28 particles with the Riesz repulsion 1/r² in a periodic 3D cell

28 identical classical particles lie in a periodic cell of volume 28, which is a cube. They and their images interact by v(r) = 1/r², in a uniform neutralizing background. Enclose e₀, the least value of the energy per particle e.

Bounds are rounded outwards (lower ones down, upper ones up). Gaps come from the printed bounds.

The edges are 3.037, 3.037, 3.037, and the wave exp(2πik·x) with indices (n₁ n₂ n₃) has k² = q/9.221, where q = n₁² + n₂² + n₃². Take Ewald's split v = s + w with s = ∫ exp(−τr²) dτ over τ > π, and let a hat denote the Fourier transform. Then e = b + ½ Σ s(r) + ½ Σ m ŵ(k). The first sum is over a particle's partners and images, averaged over particles, and the second over k ≠ 0, with m = |Σ exp(2πik·x)|²/784. The constant is b = [−ŝ(0) − w(0)]/2 = −4.7124. Both sums are nonnegative, so e₀ ≥ −4.713.

A Bravais lattice fits if its reciprocal basis has integer indices with determinant ±28. The best found are:
basis | q | first three r (partners) | ½ Σ s | ½ Σ m ŵ | e, at most
(1 0 3) (1 −3 1) (2 2 −2) | 10, 11, 12 | 1.051 (2), 1.063 (2), 1.106 (2) | 0.098 | 0.088 | −4.526
(3 −1 1) (1 −3 −1) (1 2 −2) | 11, 11, 9 | 1.029 (2), 1.063 (2), 1.074 (2) | 0.107 | 0.098 | −4.507
(1 0 3) (3 −1 0) (0 3 −1) | 10, 10, 10 | 1.035 (6), 1.283 (6), 1.315 (2) | 0.110 | 0.098 | −4.504
(2 −2 1) (2 2 1) (3 0 −2) | 9, 9, 13 | 0.97 (2), 1.09 (4), 1.173 (4) | 0.117 | 0.107 | −4.488
None of 304 numerical descents beats the first.

Following Delsarte and Yudin, move a function g(x) = Σ g_k cos(2πk·x)/28 from the first sum to the second. Both stay nonnegative if g lies below s summed over images and g_k ≥ −ŵ(k), and the bound rises by [g₀ − g(0)]/2. Linear programs find g, and Taylor bounds on boxes prove the inequality. Gaps are relative to the 0.186 between b and the upper bound. Unused waves have g_k = 0, so their ½ Σ m ŵ is dropped, which is listed for the best trial on the same scale. The relaxed (dual) optimum can give an unused wave an impossible m ≤ −0.002, and the first with k² < 5.5 is named.
q up to | waves | lower bound | gap | dropped | violated | seconds
3 | 26 | −4.695 | 91% | 47% | m(2 0 0) = −0.73 | 0.09
6 | 80 | −4.633 | 58% | 47% | m(2 2 0) = −0.15 | 0.3
11 | 170 | −4.596 | 38% | 14% | m(3 2 2) = −0.068 | 0.4
22 | 460 | −4.544 | 9.7% | under 0.1% | m(4 3 0) = −0.14 | 0.7
33 | 798 | −4.541 | 8.1% | under 0.1% | m(5 3 2) = −0.012 | 2.1
45 | 1308 | −4.541 | 8.1% | under 0.1% | m(7 1 0) = −0.031 | 3.2
So −4.541 ≤ e₀ ≤ −4.526.

Some waves of the best certificate, with m averaged over those related by symmetry (uncertified; 0 means zero within the solvers' tolerance):
indices | number | q | k | ŵ | ŵ + g_k | m, relaxed | m, trial
(1 0 0) | 6 | 1 | 0.329 | 3.90 | 4.05 | 0 | 0
(1 1 0) | 12 | 2 | 0.466 | 1.64 | 1.70 | 0 | 0
(1 1 1) | 8 | 3 | 0.570 | 0.842 | 0.854 | 0 | 0
(2 0 0) | 6 | 4 | 0.659 | 0.471 | 0.458 | 0 | 0
(2 1 0) | 24 | 5 | 0.736 | 0.277 | 0.242 | 0 | 0
(2 1 1) | 24 | 6 | 0.807 | 0.168 | 0.126 | 0 | 0
(2 2 0) | 12 | 8 | 0.931 | 0.0660 | 0.0231 | 0 | 0
(2 2 1) | 24 | 9 | 0.988 | 0.0422 | 0.011 | 0 | 0
(3 0 0) | 6 | 9 | 0.988 | 0.0422 | 0.0051 | 0 | 0
(3 1 0) | 24 | 10 | 1.041 | 0.0273 | 0 | 0.012 | 0.083
(3 1 1) | 24 | 11 | 1.092 | 0.0178 | 0 | 0.21 | 0.17
(2 2 2) | 8 | 12 | 1.141 | 0.0117 | 0 | 0.32 | 0.25
(3 2 0) | 24 | 13 | 1.187 | 0.00772 | 0 | 0.13 | 0.083
(3 2 1) | 48 | 14 | 1.232 | 0.00513 | 0 | 0.032 | 0.042
(4 0 0) | 6 | 16 | 1.317 | 0.00229 | 0 | 0.17 | 0
(4 2 1) | 48 | 21 | 1.509 | 0.000323 | 0.0019 | 0 | 0.083
Over all waves, and from unrounded values, the trial's ½ Σ (ŵ + g_k) m is 28% of the gap, with 26% from (4 2 1), and its pairs' s − g is the rest.

The infinite fcc crystal has e = −4.537. That lies within the enclosure, so no frustration is proved.